Anticommutation bounds for the Ising–Dzyaloshinskii–Moriya model on a triangular antiprism

With Pauli matrices X, Y, Z on 6 sites, H is the sum of
−2ZᵢZⱼ + XᵢYⱼ − YᵢXⱼ on i–j = 1–2, 1–3, 1–4, 1–5, 2–3, 2–5, 2–6, 3–4, 3–6, 4–5, 4–6, 5–6
Bound its lowest eigenvalue E₀.

Bounds, including those on the stars' eigenvalues, are rounded outwards (lower ones down, upper ones up). Percentages come from the printed bounds.

The 36 terms alone give E₀ ≥ −12×2 − 24×1 = −48. If strings P anticommute in pairs, (Σ cP)² = Σ c². Split H into such groups, and add up their minima:
  −2Z₁Z₂ − Y₁X₃ + X₂Y₃ ≥ −√6
  X₁Y₂ − 2Z₂Z₃ + X₂Y₅ ≥ −√6
  −Y₁X₂ − 2Z₁Z₃ + X₁Y₅ ≥ −√6
  X₁Y₃ − Y₁X₄ − 2Z₃Z₄ ≥ −√6
  −2Z₁Z₄ − Y₁X₅ + X₄Y₅ ≥ −√6
  X₁Y₄ − 2Z₄Z₅ + X₄Y₆ ≥ −√6
  −2Z₁Z₅ − Y₄X₅ − Y₅X₆ ≥ −√6
  −Y₂X₃ − Y₃X₄ − 2Z₃Z₆ ≥ −√6
  −2Z₂Z₅ − Y₂X₆ + X₅Y₆ ≥ −√6
  −Y₂X₅ + X₂Y₆ − 2Z₅Z₆ ≥ −√6
  −2Z₂Z₆ + X₃Y₆ − Y₄X₆ ≥ −√6
  X₃Y₄ − Y₃X₆ − 2Z₄Z₆ ≥ −√6
So E₀ ≥ −12×√6 ≥ −29.394.

Or split H into stars, each with half of each of one site's bonds. Their lowest eigenvalues are at least −4.001 for {1…6}, so E₀ ≥ −24.006.

From above, take a stabilizer state with Z₁Z₂ = Z₁Z₃ = Z₁Z₄ = Z₁Z₅ = Z₂Z₆ = +1. Then Z₂Z₃ = Z₁Z₂·Z₁Z₃ = +1, Z₂Z₅ = Z₁Z₂·Z₁Z₅ = +1, Z₃Z₄ = Z₁Z₃·Z₁Z₄ = +1, Z₃Z₆ = Z₁Z₂·Z₁Z₃·Z₂Z₆ = +1, Z₄Z₅ = Z₁Z₄·Z₁Z₅ = +1, Z₄Z₆ = Z₁Z₂·Z₁Z₄·Z₂Z₆ = +1 and Z₅Z₆ = Z₁Z₂·Z₁Z₅·Z₂Z₆ = +1. The other 24 terms average 0, as each anticommutes with one of these (X₁Y₂ with Z₁Z₃, Y₁X₂ with Z₁Z₃, X₁Y₃ with Z₁Z₂, Y₁X₃ with Z₁Z₂, X₁Y₄ with Z₁Z₂, Y₁X₄ with Z₁Z₂, X₁Y₅ with Z₁Z₂, Y₁X₅ with Z₁Z₂, …). So E₀ ≤ −12×2 = −24.

Diagonalization certifies −24.00001 ≤ E₀ ≤ −23.99999. Relative to that upper bound, the groups are 22% off, the stars 0.025% and the stabilizer state <0.001%. A moment bound minimizes ⟨H⟩ requiring only ⟨O†O⟩ ≥ 0, for O in the span of 1 and:
  the 18 single Paulis (75 moments after symmetry): E₀ ≥ −42.753, 78% off
  the 36 terms, knowing only which anticommute (Lovász): E₀ ≥ −27.891, 16% off
  the terms, with their true products (294 moments): E₀ ≥ −24.00001, <0.001% off
  + all strings on a site or bond (690 moments, 0.3 s): E₀ ≥ −24.00001, <0.001% off
  + products of touching terms (930 moments, 4 s): E₀ ≥ −24.00001, <0.001% off
  + products of any two terms (1053 moments, 32 s): E₀ ≥ −24.00001, <0.001% off

Uncertified means of each type of term:
term | Lovász | last relaxation | a ground state
ZZ | 0.861 | 1.000 | 1.000
XY | −0.302 | 0.000 | 0.000
YX | 0.302 | 0.000 | 0.000